Bounds on ground-state correlations in the extended Hubbard model of poly(butadiynylene vinylidene)

An infinite chain of C6H2 units is modelled by one π orbital on each of the sites A, B, C, D, E, F (carbon). Each cell's bonds, with the far end's cell offset in brackets, are of four types:
  α: A–B, C–D, with t = 3
  β: E–F, with t = 2.6
  γ: B–C, with t = 2.2
  δ: D–E, E–A(1), with t = 2.2
Coordination numbers are 2 for A, B, C and D, 3 for E, and 1 for F.

  H = Σ_bonds [−t T_ij + V q_i q_j] + Σ_sites (U/2) q_i²,

with T_ij = Σ_σ (c†_iσ c_jσ + h.c.) and q_i = n_i − 1. Here V = 2 and U = 8. Energies are in eV. There is n = 1 electron per site, and e is the ground-state energy per site. What can be proved about ⟨q(E0)²⟩ and ⟨T(B0,C0)⟩ and about other local means, in any ground state averaged over the translations and point symmetries of H? Sites are named by position, so B1 is site B of cell 1.

Bounds and proved ranges are rounded outwards (lower ends down, upper ends up), and a tiny safety margin can shift even round values. Percentages and ratios come from the printed numbers.

Averaging also over spin rotations and the particle–hole symmetry changes none of the means bounded here. The state's expectation values (moments) have the given density, and obey four more kinds of constraint. Minimizing and maximizing a mean over all symmetric moments that do so is a semidefinite program, whose dual certifies the range.

Positivity: ⟨O†O⟩ ≥ 0 for every O on one bond, and for all linear combinations of the following. Operators are taken from windows: those of radius 0 to 3, counted in bonds, around the sites D0 E0 hold 2, 5, 7 and 9 sites. The largest supplies c_i; b_i. That of radius 2 supplies S_i; {n_i, n_i²}; c_i c_i; c†_i c_j; c_i c_j; ñ_i c_j; S_i c_j; c†_i c_j c_j; S_i S_j; S_i c_l. Here a pair i, j is a bond; l is two bonds from i; ñ_i = n_i − 1; b_iσ = (2n_i,−σ − 1)c_iσ; S is the spin. Adjoints and all spin components are included. Positivity is also imposed for all O on the sites A0 B0 C0, C0 D0 E0, D0 E0 F0 and D0 E0 A1. These involve 741 moments and give e ≥ −2.0882.

Energy: a ground state lies below every trial state. Uncorrelated sites, filled at random so as to minimize just the on-site terms, have energy 0. A Hartree–Fock state in a doubled cell (local spins up to 0.33, hardly any net spin) gives e ≤ −1.7789. Matrix-product states of bond dimension 16 and 40 give e ≤ −2.0474 and −2.0488. So the moments' energy is held below −2.0488.

Stationarity: ⟨[H, O]⟩ = 0 for every number-conserving O. A search among O of low degree gave 17 independent equations with no new moments, raising the bound to −2.0859.

Stability: the state is a ground state of H − μN for some chemical potential μ, so ⟨O†[H − μN, O]⟩ ≥ 0. This is imposed for linear combinations of one-site operators from the window of radius 2. Particle–hole symmetry allows μ = 0, so they may add or remove particles. For Hermitian O it is the sum rule ⟨[O, [H, O]]⟩ ≥ 0:
  O = q(E0) gives 4.4⟨T(D0,E0)⟩ + 2.6⟨T(E0,F0)⟩ ≥ 0.

The table has the proved ranges as constraints are added, and then as some are weakened again.
constraints | ⟨q(E0)²⟩ | ⟨T(B0,C0)⟩ | seconds
single bonds and energy | 0.000 to 0.980 | −2.000 to 2.000 | 0.2
positivity and energy | 0.211 to 0.453 | 0.324 to 1.076 | 5
+ stationarity | 0.293 to 0.377 | 0.433 to 0.932 | 5
+ stability | 0.293 to 0.377 | 0.433 to 0.932 | 6
all four, with the mean-field ceiling −1.7789 | 0.177 to 0.492 | −0.001 to 1.422 | 6
no energy ceiling | 0.015 to 0.538 | −0.001 to 1.687 | 6
no energy ceiling and no stability | 0.000 to 1.000 | −1.686 to 1.715 | 4
For ⟨q(E0)²⟩, stationarity narrows the range by 65%. With no ceiling it is 6.2 times as wide, and there stability cuts 48% of the range. For ⟨T(B0,C0)⟩, stationarity narrows the range by 34%. With no ceiling it is 3.4 times as wide, and there stability cuts 50% of the range.

With all constraints, the proved ranges are these, beside uncertified values.
mean | bonds apart | proved range | best trial state | mean field
⟨q(E0)²⟩ | 0 | 0.293 to 0.377 | 0.318 | 0.399
⟨q(D0)²⟩ | 0 | 0.279 to 0.360 | 0.313 | 0.403
⟨q(B0)²⟩ | 0 | 0.285 to 0.361 | 0.313 | 0.405
⟨q(F0)²⟩ | 0 | 0.173 to 0.311 | 0.255 | 0.281
⟨T(B0,C0)⟩ | 1 | 0.433 to 0.932 | 0.595 | 0.782
⟨T(E0,F0)⟩ | 1 | 1.172 to 1.641 | 1.575 | 1.363
⟨T(D0,E0)⟩ | 1 | 0.500 to 0.860 | 0.587 | 0.758
⟨T(C0,D0)⟩ | 1 | 1.437 to 1.706 | 1.641 | 1.529
⟨S(D0)·S(E0)⟩ | 1 | −0.182 to −0.005 | −0.069 | −0.104
⟨S(B0)·S(C0)⟩ | 1 | −0.226 to 0.024 | −0.070 | −0.105
⟨S(E0)·S(F0)⟩ | 1 | −0.486 to −0.288 | −0.458 | −0.249
⟨S(C0)·S(D0)⟩ | 1 | −0.473 to −0.355 | −0.447 | −0.267
⟨q(E0) q(F0)⟩ | 1 | −0.256 to −0.141 | −0.216 | −0.232
⟨q(C0) q(D0)⟩ | 1 | −0.278 to −0.200 | −0.243 | −0.292
⟨q(D0) q(E0)⟩ | 1 | −0.129 to −0.031 | −0.058 | −0.072
⟨q(B0) q(C0)⟩ | 1 | −0.158 to −0.008 | −0.059 | −0.077

The sign of the spin correlation is antiferromagnetic for ⟨S(D0)·S(E0)⟩, ⟨S(E0)·S(F0)⟩ and ⟨S(C0)·S(D0)⟩, and left open for ⟨S(B0)·S(C0)⟩. The ranges prove, for instance, ⟨T(E0,F0)⟩ > ⟨T(B0,C0)⟩, ⟨T(E0,F0)⟩ > ⟨T(D0,E0)⟩, ⟨T(C0,D0)⟩ > ⟨T(B0,C0)⟩ and ⟨T(C0,D0)⟩ > ⟨T(D0,E0)⟩. They exclude the mean-field value of ⟨q(E0)²⟩, ⟨q(D0)²⟩, ⟨q(B0)²⟩, ⟨S(E0)·S(F0)⟩, ⟨S(C0)·S(D0)⟩ and ⟨q(C0) q(D0)⟩. The energy itself is known to 1.8% of the 2.0488 gained over the uncorrelated sites: −2.0859 ≤ e ≤ −2.0488 eV.